The saturation field of the Hubbard model on the square lattice of coupled ladders

Spin-½ electrons move on an infinite two-dimensional lattice with sites A and B in each cell. Each cell's bonds, with the far end's cell offset in brackets, are of three types:
  α (in ladders): A–B, with t = 1
  β (in ladders): A–A(0,1), B–B(0,1), with t = 1
  γ (between ladders): B–A(1,0), with t = 0.8
Each site has four bonds.

  H = −Σ_bonds t T_ij + Σ_sites (U/2) q_i²,

with T_ij = Σ_σ (c†_iσ c_jσ + h.c.) and q_i = n_i − 1. Here U = 3. There is n = 1 electron per site. A field adds −ω times the total Sᶻ. What is the least ω = ω_c at which the state with all spins up is a ground state?

Bounds are rounded outwards (lower ones down, upper ones up), and Lanczos's values of Δ up; a tiny safety margin can shift even round values. Percentages come from the printed bounds.

A lower bound on ω_c. The polarized state cannot hop, and is an eigenstate of H with energy 0 per site. If one flipped spin changes H by Δ, a dilute gas of them wins for ω < −Δ. Apply S⁻_A − S⁻_B, summed over the cells R with phase exp(ik·R) at k = (0, π). Lanczos's recursion from this state has the diagonal elements 0, 3, 3, 3, 3 and squared couplings 14.56, 1640/91, ≈13.631, ≈15.572. Numbers marked ≈ are rounded from exact fractions, which the later steps use. Two vectors give Δ = 1.5 − √(2.25 + 14.56) ≤ −2.6000, and further ones −3.6696, −4.0744 and −4.2848.
A larger basis has every configuration, up to translation, that H reaches in a few steps from a flip within one site. With 122 of them, the lowest Δ is about −1.693 at k = (0, 0), −3.381 at (0, π/2), −4.418 at (0, π), −3.522 at (2π/3, 2π/3), −1.073 at (π, 0), −2.585 at (π, π/2) and −3.598 at (π, π). At k = (0, π) the proved bounds are:
steps | configurations | ω_c is at least
1 | 10 | 2.5999
2 | 26 | 3.6715
3 | 50 | 4.1027
4 | 82 | 4.3079
6 | 170 | 4.4826
9 | 362 | 4.5677
12 | 626 | 4.5968
The flip can also fall apart. A hole at k = (0, π) changes H by at most −2.3000, and a distant down electron at k = (0, 0) by at most −2.3000, so ω_c ≥ 4.6, which is better.

An upper bound. Spread the terms of one cell of H − ωSᶻ over equivalent places in a cluster operator h, or in several (I, II, …). The whole is then a positive sum of symmetric copies of these, so if all spins up is lowest in each, it is an exact ground state. The table has the least ω for which this was proved, with each type of term's total shared equally and with the shares optimized. In equal sharing, each of several clusters counts once for every symmetric copy that it has per cell. All sites are equivalent. Sites are named by position, so B10 is site B of cell (1,0).
row | sites | bonds | equal weights | optimized | excess over 4.6 | seconds
(a) | A00 B00; A00 A01; B00 A10 | 1α; 1β; 1γ | 6.640 | 6.247 | 36% | 0.1
(b) | A00 B00 A01; B00 B01 A10 | 1α 1β; 1β 1γ | 6.791 | 5.789 | 26% | 0.2
(c) | A00 B00 B01 A10 | 1α 1β 1γ | 7.827 | 5.552 | 21% | 0.1
(d) | A00 B00 A01 B01 A10 | 2α 2β 1γ | 6.015 | 5.414 | 18% | 0.3
(e) | B00 A01 B01 B02 A11 | 1α 2β 1γ | 7.651 | 5.384 | 17% | 0.2
(f) | A00 B00 A01 B01 A10 A11 | 2α 3β 2γ | 5.629 | 5.307 | 15% | 0.7
(g) | A00 B00 A01 B01 B02 A11 | 2α 3β 1γ | 6.615 | 5.284 | 15% | 0.9
(h) | A00 B00 A01 B01 A02 B02 A11 | 3α 4β 1γ | 6.481 | 5.214 | 13% | 2

Row (a), with sites numbered from 1 as listed, has bonds α 12 in I, β 12 in II and γ 12 in III. At ω = 6.25, take
  h on I = −T_12 + 0.79(q_1² + q_2²)/2 − 3.289(Sᶻ_1 + Sᶻ_2)/2.
  h on II = −2 T_12 + 1.579(q_1² + q_2²)/2 − 6.579(Sᶻ_1 + Sᶻ_2)/2.
  h on III = −0.8 T_12 + 0.631(q_1² + q_2²)/2 − 2.632(Sᶻ_1 + Sᶻ_2)/2.
All spins up has −1.6445, −3.2895 and −1.316. With Sᶻ lower by ½, 1, 3/2, … the lowest levels exceed that by about 0.22, 0.0009, 1.86, 3.29 on I; 0.43, 0.002, 3.72, 6.58 on II; 0.17, 0.0007, 1.49, 2.63 on III. So ω_c ≤ 6.25. The table's 6.247 has a separate certificate, not shown, with less rounded coefficients.

Row (b) has bonds α 12, β 13 in I and β 12, γ 13 in II. At ω = 5.8, take
  h on I = −T_12 − 1.164 T_13 + 1.193 q_1² + 0.187 q_2² + 0.329 q_3² − 3.301 Sᶻ_1 − 1.527 Sᶻ_2 − 1.777 Sᶻ_3.
  h on II = −0.836 T_12 − 0.8 T_13 + 0.902 q_1² + 0.21 q_2² + 0.179 q_3² − 2.496 Sᶻ_1 − 1.277 Sᶻ_2 − 1.222 Sᶻ_3.
All spins up has −3.3025 and −2.4975. The levels exceed that by about 0.19, 0.004, 0.91, 1.56, 4.56, 6.61 on I; 0.15, 0.003, 0.70, 1.19, 3.45, 5.00 on II. So ω_c ≤ 5.8. The table's 5.789 has a separate certificate.

Row (e) has bonds α 23, β 13 34, γ 35. At ω = 5.39, take
  h = −T_23 − 2(T_13 + T_34)/2 − 0.8 T_35 + 0.597(q_1² + q_4²)/2 + 0.299 q_2² + 1.891 q_3² + 0.213 q_5² − 2.85(Sᶻ_1 + Sᶻ_4)/2 − 1.425 Sᶻ_2 − 5.386 Sᶻ_3 − 1.119 Sᶻ_5.
All spins up has −5.39. The levels exceed that by about 0.14, 0.003, 0.72, 1.17, 2.00, 2.47, 3.35, 3.80, 8.26, 10.78. So ω_c ≤ 5.39. The table's 5.384 has a separate certificate.

Row (f) has bonds α 12 34, β 13 24 56, γ 25 46. At ω = 5.31, take
  h = −(T_12 + T_34)/2 − 0.377 T_13 − 1.529 T_24 − 0.094 T_56 − 0.8(T_25 + T_46)/2 + 0.623(q_1² + q_3²)/2 + 2.129(q_2² + q_4²)/2 + 0.248(q_5² + q_6²)/2 − 2.418(Sᶻ_1 + Sᶻ_3)/2 − 6.885(Sᶻ_2 + Sᶻ_4)/2 − 1.317(Sᶻ_5 + Sᶻ_6)/2.
All spins up has −5.31. The levels exceed that by about 0.09, 0.001, 0.36, 0.58, 1.00, 1.26, 2.24, 2.89, 4.09, 4.73, 8.21, 10.62. So ω_c ≤ 5.31. The table's 5.307 has a separate certificate.

Row (h) is best, and equal weights reach only 5.629. Result: 4.6 ≤ ω_c ≤ 5.214. So no larger complex can lie more than 0.614 per flip below the best of the trial states. The upper bound comes from row (h), by a separate certificate that is not shown.